Low levels of a potential that changes its power, bounded by tangent power laws

In the continuum in three dimensions, H = −∇² + V(r) (ħ = 1, mass ½), with V(r) = 0.5(1 + r²)^(3/2). A level (n,ℓ) has n radial nodes and angular momentum ℓ. Bound (0,0), (0,1), (1,0), (0,2), (1,1), (0,3), (2,0), (1,2) and (2,1), with errors relative to each level's kinetic energy.

Bounds are rounded outwards (lower ones down, upper ones up). Errors and gaps come from the printed numbers.

Here V′ = 1.5r√(1 + r²) is positive, and V″ = 1.5(1 + 2r²)/√(1 + r²). If V is a convex function of h(r), each tangent c + a h lies below V and bounds every level from below, by min–max. Concavity gives upper bounds. Any contact radius t is valid. The tables round the best t, and give the tangent's a and c, the level in the potential a h, and the bound that results. Errors are measured from the middle of the node count's intervals, in the last table.

For h = r², rV″ − V′ = 1.5r³/√(1 + r²) is positive, so V is convex in h. Then a = 0.75√(1 + t²) and c = 0.25(2 − t²)√(1 + t²). The oscillator gives E ≥ c + M√a, with M = 4n + 2ℓ + 3. This is best where t³V′ = 1.5t⁴√(1 + t²) equals 0.5M².
level | M | t | a | c | level of a h | lower | error
(0,0) | 3 | 1.18 | 1.160 | 0.235 | 3.231 | 3.46 | 8.2%
(0,1) | 5 | 1.47 | 1.3334 | −0.072 | 5.774 | 5.70 | 5.9%
(1,0) | 7 | 1.7 | 1.4792 | −0.439 | 8.514 | 8.07 | 9.1%
(0,2) | 7 | 1.7 | 1.4792 | −0.439 | 8.514 | 8.07 | 4.7%
(1,1) | 9 | 1.89 | 1.6037 | −0.840 | 11.397 | 10.55 | 8.6%
(0,3) | 9 | 1.89 | 1.6037 | −0.840 | 11.397 | 10.55 | 4.0%
(2,0) | 11 | 2.1 | 1.7445 | −1.401 | 14.529 | 13.12 | 9.9%
(1,2) | 11 | 2.1 | 1.7445 | −1.401 | 14.529 | 13.12 | 7.9%
(2,1) | 13 | 2.2 | 1.8125 | −1.716 | 17.502 | 15.78 | 9.5%

For h = r³, rV″ − 2V′ = −1.5r/√(1 + r²) is negative, so V is concave in h. Then a = 0.5√(1 + t²)/t and c = 0.5√(1 + t²). By scaling, E ≤ c + ε a^(2/5), where ε is a node-count bound for −∇² + r³.
level | ε | t | a | c | level of a h | upper | error
(0,0) | 3.4506 | 1.21 | 0.64866 | 0.7849 | 2.9020 | 3.687 | 5.1%
(0,1) | 6.1919 | 1.5 | 0.60093 | 0.9014 | 5.0507 | 5.953 | 2.5%
(1,0) | 9.5221 | 1.74 | 0.5767 | 1.003 | 7.640 | 8.65 | 3.7%
(0,2) | 9.1491 | 1.72 | 0.57836 | 0.9948 | 7.3495 | 8.345 | 1.5%
(1,1) | 12.759 | 1.93 | 0.56313 | 1.087 | 10.141 | 11.23 | 2.7%
(0,3) | 12.274 | 1.91 | 0.56438 | 1.0780 | 9.7637 | 10.842 | 1.0%
(2,0) | 16.37 | 2.1 | 0.55380 | 1.163 | 12.924 | 14.09 | 2.7%
(1,2) | 16.098 | 2.1 | 0.55380 | 1.163 | 12.709 | 13.88 | 2.1%
(2,1) | 19.918 | 2.3 | 0.54521 | 1.254 | 15.627 | 16.89 | 2.4%

A validated node count gives the true levels. They are shown with the gap between the best bounds above, the uncertified kinetic energy and mean radius, and the local power 1 + rV″/V′ there:
level | E between | envelope gap | ⟨T⟩ | ⟨r⟩ | power
(0,0) | 3.5996 and 3.5997 | 13% | 1.71 | 1.06 | 2.53
(0,1) | 5.8766 and 5.8767 | 8.4% | 3.01 | 1.38 | 2.66
(1,0) | 8.483 and 8.484 | 13% | 4.54 | 1.48 | 2.69
(0,2) | 8.2776 and 8.2777 | 6.3% | 4.39 | 1.62 | 2.72
(1,1) | 11.068 and 11.069 | 11% | 6.04 | 1.68 | 2.74
(0,3) | 10.7814 and 10.7815 | 5.0% | 5.84 | 1.82 | 2.77
(2,0) | 13.878 and 13.879 | 13% | 7.70 | 1.77 | 2.76
(1,2) | 13.720 and 13.721 | 10% | 7.59 | 1.86 | 2.78
(2,1) | 16.669 and 16.670 | 12% | 9.33 | 1.93 | 2.79

Of the eight steps between these levels in order of energy, the envelopes prove (0,0) < (0,1), (0,1) < (0,2), (1,0) < (0,3), (1,1) < (1,2) and (2,0) < (2,1). Convexity in r² itself (Baumgartner–Grosse–Martin) puts (1,0) above (0,2), (1,1) above (0,3) and (2,0) above (1,2), in fact by 0.21, 0.29 and 0.16.